Six spin-½ bosons on Haldane's sphere at 2l = 5 with V₀ and V₁ repulsion, total spin 2

N = 6 spin-½ bosons share the 6 orbitals of one Landau level on a sphere, a finite shell with l = 5/2. That is one flux quantum above the value 2l = N − 2 of the Moore–Read ν = 1 state. With n_m the number of pairs of angular momentum 2l − m (spin triplets for even m, singlets otherwise), and Haldane's pseudopotentials V_m as coefficients,
H = n₀ + 0.25 n₁.
Bound the lowest energy E with total spin S = 2.

Bounds are rounded outwards (lower ones down, upper ones up), and the certificate's constant down. Gaps come from the printed numbers, and the shares of the excess are rounded to sum to 100%.

The 6 numbers n_m ≥ 0 sum to 15, of which S(S + 1)/2 + 3N(N − 2)/8 = 12 are triplets. Spread evenly over the pair states they give 6.74, the mean energy of all 1,050 states with S = S_z = 2. The best S = 2 vector in 114 occupation states (10 ms) gives E ≤ 2.98. Gaps to the upper bound are given as shares of the 3.76 gained below that mean.

Minimizing ⟨H⟩ over mean n_m, under conditions that every state obeys, bounds E from below. The rank-k density multipole has the square G_k = 6 + 2 Σ R_k(m) n_m ≥ 0, where the 6j symbol in R_k(m) = 6(−1)^m{5/2 5/2 5−m; 5/2 5/2 k} makes it a polynomial in x = (5 − m)(6 − m)/17.5 − 1: R₁ = x, R₂ = (105 x² + 6 x − 35)/64. The spin density gives G′_k = 18 + 2 (Σ_triplet − 3 Σ_singlet) R_k n_m ≥ 0.
With G₁ alone, the minimum 1.08 has n₀ = 1/3, n₁ = 3 and n₂ = 35/3, where R₁ ≈ 0.714, 0.143, −0.314 and G₁ = 0.
With G₁ and G₂ alone, the minimum 2.25 has n₀ = 61/33, n₁ = 18/11, n₂ = 335/33 and n₅ = 15/11, where R₂ ≈ 0.357, −0.500, −0.414, 1.000 and G₁ = G₂ = 0.
Each row gives the bound, and the multipole that its minimum violates most (relative to its constant term), both from unrounded n_m.
conditions | E ≥ | gap | worst multipole | time
G_k, k ≤ 1 | 1.08 | 51% | G₂ = −6.4 | <1 ms
G_k, k ≤ 2 | 2.25 | 19% | all ≥ 0 | <1 ms
all G_k, G′_k | 2.25 | 19% | all ≥ 0 | <1 ms

A rounded certificate for the full linear program subtracts
0.349 G₁ + 0.183 G₂ + 0.038 (triplets − 12)
from H, leaving the constant −2.7360 and pair energies ≥ 0.3320. So E ≥ 15·0.3320 − 2.7360 ≥ 2.24. The best trial state's excess of 0.74 over that sits, by unrounded values, in G₂ (57%), G₁ (33%) and n₃ (6%), with the other 4% in smaller terms. The unrounded certificate, which isn't printed, proves the stronger 2.25.

In all, 2.25 ≤ E ≤ 2.98, with the lower bound from the unrounded certificate.

The mean n_m at each optimum, and the structure factor from all the unrounded n_m (uncertified):
m | x | spread evenly | linear program | best trial
0 | 0.71 | 6.29 | 1.85 | 2.42
1 | 0.14 | 1.80 | 1.64 | 2.23
2 | −0.31 | 4.00 | 10.15 | 7.64
3 | −0.66 | 1.00 | 0 | 0.54
4 | −0.89 | 1.71 | 0 | 1.94
5 | −1.00 | 0.20 | 1.36 | 0.23
G_k/6 for k = 1, …, 5, linear program: 0, 0, 1.65, 2.91, 0.94.
Best trial: 0.11, 0.38, 1.51, 1.94, 1.61.

The same conditions, spin by spin:
S | E ≥ | E ≤
0 | 2.14 | 2.91
1 | 2.18 | 2.85
2 | 2.25 | 2.98
3 | 2.38 | 3.28
No spin is excluded for the ground state. A Zeeman term −B S_z forces S = 3 when B > 1.03.